The band edge of a layered potential

(a) A particle on the line has H = −d²/dx² + V (ħ²/2m = 1). V is periodic, and each period has layers of widths w = (1/2, 1, 1/2) and heights h = (0, 2, 1). Enclose the bottom E₀ of the spectrum.
(b) As in (a), with h = (0, 4, 1).
(c) As in (a), with h = (0, 10, 1).

Bounds are rounded outwards (lower ones down, upper ones up), the free gap is rounded down, and the rank-one test's sum is rounded up. Percentages come from the rounded numbers as printed.

(a) The bottom belongs to a periodic function, and H ≥ V + W′ − W² for any W. The mean of V is μ = (2 + 1/2)/2 = 5/4, an upper bound. With W′ = μ − V, W passes the interfaces at 0, 5/8, −1/8, 0 plus a constant, so centring it gives E₀ ≥ 5/4 − (3/8)² = 71/64 > 1.10937.

On one period −d²/dx² ≥ Δ(1 − |1⟩⟨1|), with Δ ≤ 4π²/(Σw)², the free gap, and |1⟩ the normalized constant. By Cauchy–Schwarz, H ≥ E if E < Δ and Σw/(h + Δ − E) ≤ Σw/Δ. Here π² > 19/2 = Δ, and E = 117/100 passes the rank-one test: 50/833 + 100/1033 + 50/933 ≤ 0.21042 ≤ 4/19. So E₀ ≥ 117/100 = 1.17.

For an upper bound let g be periodic with mean zero and g″ = V − μ, so that ∫Vg = −∫g′². At depth t in each layer, the first-order correction is
  g = 3/32 + 3t/16 − 5t²/8: ∫g′² = 37/1536, ∫g² = 17/4096
  g = 1/32 − 7t/16 + 3t²/8: ∫g′² = 13/256, ∫g² = 77/15360
  g = −1/32 + 5t/16 − t²/8: ∫g′² = 49/1536, ∫g² = 27/20480
In all ∫g′² = 41/384, ∫g² = 161/15360 and ∫(V − μ)g² = −9/5120. So 1 + g gives E₀ ≤ 5/4 + (−41/384 − 9/5120)/(2 + 161/15360) < 1.19602.

So 1.17000 ≤ E₀ ≤ 1.19602, a gap of 48% of the depth below V's mean (0.0540). Numerically (uncertified) E₀ ≈ 1.195966. On the same scale the lower bounds 1.10937 and 1.17000 miss it by 160% and 48%, and the upper bounds 1.25000 and 1.19602 by 100% and 0.10%.

(b) The mean of V is μ = (4 + 1/2)/2 = 9/4, an upper bound. With W′ = μ − V, W passes the interfaces at 0, 9/8, −5/8, 0 plus a constant, so centring it gives E₀ ≥ 9/4 − (7/8)² = 95/64 > 1.48437.

Here π² > 19/2 = Δ, and E = 19/10 passes the rank-one test: 5/76 + 5/58 + 5/86 ≤ 0.21014 ≤ 4/19. So E₀ ≥ 19/10 = 1.9.

At depth t in each layer, the first-order correction is
  g = 7/32 + 3t/16 − 9t²/8: ∫g′² = 63/512, ∫g² = 337/20480
  g = 1/32 − 15t/16 + 7t²/8: ∫g′² = 199/768, ∫g² = 397/15360
  g = −1/32 + 13t/16 − 5t²/8: ∫g′² = 217/1536, ∫g² = 121/12288
In all ∫g′² = 67/128, ∫g² = 267/5120 and ∫(V − μ)g² = −21/5120. So 1 + g gives E₀ ≤ 9/4 + (−67/128 − 21/5120)/(2 + 267/5120) = 83759/42028 < 1.99294.

So 1.90000 ≤ E₀ ≤ 1.99294, a gap of 36% of the depth below V's mean (0.258). Numerically (uncertified) E₀ ≈ 1.992318. On the same scale the lower bounds 1.48437 and 1.90000 miss it by 197% and 36%, and the upper bounds 2.25000 and 1.99294 by 100% and 0.24%.

(c) The mean of V is μ = (10 + 1/2)/2 = 21/4, an upper bound. With W′ = μ − V, W passes the interfaces at 0, 21/8, −17/8, 0 plus a constant, so centring it gives E₀ ≥ 21/4 − (19/8)² = −25/64 > −0.391, no better than min V.

Here π² > 19/2 = Δ, and E = 16/5 passes the rank-one test: 5/63 + 10/163 + 5/73 ≤ 0.2093 ≤ 4/19. So E₀ ≥ 16/5 = 3.2.

At depth t in each layer, the first-order correction is
  g = 19/32 + 3t/16 − 21t²/8: ∫g′² = 471/512, ∫g² = 2117/20480
  g = 1/32 − 39t/16 + 19t²/8: ∫g′² = 1447/768, ∫g² = 2893/15360
  g = −1/32 + 37t/16 − 17t²/8: ∫g′² = 1489/1536, ∫g² = 5249/61440
In all ∫g′² = 483/128, ∫g² = 1931/5120 and ∫(V − μ)g² = −57/5120. So 1 + (4/5)g gives E₀ ≤ 21/4 + (−1449/400 − 57/8000)/(2 + 1931/8000) = 86801/23908 < 3.631.

So 3.200 ≤ E₀ ≤ 3.631, a gap of 26% of the depth below V's mean (1.64). Numerically (uncertified) E₀ ≈ 3.6108. On the same scale the lower bounds −0.391 and 3.200 miss it by 244% and 25%, and the upper bounds 5.250 and 3.631 by 100% and 1.2%.